The order of the low levels of two electrons on three charges 3/4 (line with spacings R and 3R/2, R = 2 bohr)

Two electrons move in the continuum around fixed point charges: X(1), X(2) and X(3) lie on a line in that order, with spacings R and 3R/2, where R = 2. In atomic units Ĥ = h₁ + h₂ + 1/r₁₂, with h = −∇²/2 − (3/4)/r_X(1) − (3/4)/r_X(2) − (3/4)/r_X(3). Energies omit the Coulomb energy among the centres, (9/16)/2 + (9/16)/3 + (9/16)/5 ≈ 0.581. The point group is C∞v, of whose rotations about the z axis only multiples of 45° are used to sort the states. Levels are numbered 1¹Σ⁺, 2¹Σ⁺, … in each sector. How much of their order can be proved?

Bounds are rounded outwards (lower ones down, upper ones up). Gaps come from the printed numbers.

The states of h below −0.121 are counted by the eigenvalues above 1 of its Birman–Schwinger kernel. Expanding that in 1518 Sturmians, with a bound on the rest, shows that eigenvalue number 31 is at most 0.963, so there are only 30: 10×σ + 6×π + 3×δ + φ. Gaussian orbitals |i⟩ approximate those, and 5×σ + 3×π + δ more allow for correlation. Bounds on their residuals prove h ≥ Σ eᵢ|i⟩⟨i| − 0.121(1 − P), where P projects on all 43. These are the main ones used below, with their radius about the centre of charge, their mean inverse distance from each kind of centre (which shows where they sit) and their e:

orbital | √⟨r²⟩ | ⟨1/r_X(1)⟩ | ⟨1/r_X(2)⟩ | ⟨1/r_X(3)⟩ | e
1σ | 2.05 | 0.63 | 0.80 | 0.32 | −0.9118
2σ | 3.00 | 0.42 | 0.39 | 0.66 | −0.6665
3σ | 3.61 | 0.46 | 0.51 | 0.40 | −0.4538
1π | 3.63 | 0.30 | 0.36 | 0.26 | −0.4267
4σ | 5.0 | 0.27 | 0.26 | 0.24 | −0.3303

Without repulsion a configuration has its bare energy, the sum of its e. A state with an electron outside P is only known to lie above −0.9118 − 0.121 = −1.0328, a ceiling on every bound from these orbitals. Bazley's projection restores part of the repulsion: by Cauchy–Schwarz, 1/r₁₂ is at least the operator that is (Q r₁₂ Q)⁻¹ on a set Q of configurations and 0 elsewhere, so that replacement lowers every level. Here Q holds all 1849 products, and the true Ĥ in the same space gives upper bounds (18 s). Each gap is relative to the level's distance below the one-electron ion at −0.911.

level | leading configuration (uncertified) | its bare energy | lower | upper | gap
1¹Σ⁺ | (1σ)² 75% | −0.9118 − 0.9118 = −1.8236 | −1.398 | −1.388 | 2.1%
1³Σ⁺ | 1σ 2σ 95% | −0.9118 − 0.6665 = −1.5783 | −1.317 | −1.313 | 1.0%
2¹Σ⁺ | 1σ 2σ 69% | −0.9118 − 0.6665 = −1.5783 | −1.216 | −1.204 | 4.1%
2³Σ⁺ | 1σ 3σ 76% | −0.9118 − 0.4538 = −1.3656 | −1.095 | −1.091 | 2.2%
1³Π | 1σ 1π 83% | −0.9118 − 0.4267 = −1.3385 | −1.086 | −1.083 | 1.7%
1¹Π | 1σ 1π 65% | −0.9118 − 0.4267 = −1.3385 | −1.067 | −1.063 | 2.6%
3¹Σ⁺ | 1σ 4σ 39% | −0.9118 − 0.3303 = −1.2421 | −1.053 | −1.047 | 4.4%
4¹Σ⁺ | (2σ)² 26% | −0.6665 − 0.6665 = −1.3330 | −1.048 | −1.042 | 4.6%
3³Σ⁺ | 1σ 4σ 65% | −0.9118 − 0.3303 = −1.2421 | −1.039 | −1.035 | 3.2%

The same calculation puts every other level at −1.033 or above, so exactly 4·1 + 1·2 + 3·3 + 1·6 = 21 states lie lower, counting each level's spin and spatial degeneracy. The proved order is 1¹Σ⁺ < 1³Σ⁺ < 2¹Σ⁺ < 2³Σ⁺ < 1³Π < 1¹Π < {3¹Σ⁺, 4¹Σ⁺} < 3³Σ⁺, with overlapping enclosures in braces.

Separate Temple–Lehmann bounds with correlated Gaussians narrow 1¹Σ⁺ to [−1.3896556, −1.3896382], 1³Σ⁺ to [−1.3141028, −1.3140921], 2¹Σ⁺ to [−1.20647, −1.20634] and 1³Π to [−1.084174, −1.083942].

Where one configuration makes up at least half of both a triplet and a singlet of the same symmetry, the best of these enclosures test Hund's rule. The means are those of the pure configuration in each spin:

configuration | levels | ⟨r₁₂⟩ | ⟨1/r₁₂⟩ | singlet − triplet | lower level
1σ 2σ | 1³Σ⁺, 2¹Σ⁺ | 4.02, 3.06 | 0.286, 0.441 | [0.1076221, 0.1077628] | triplet
1σ 1π | 1³Π, 1¹Π | 4.03, 3.60 | 0.291, 0.361 | [0.016942, 0.021174] | triplet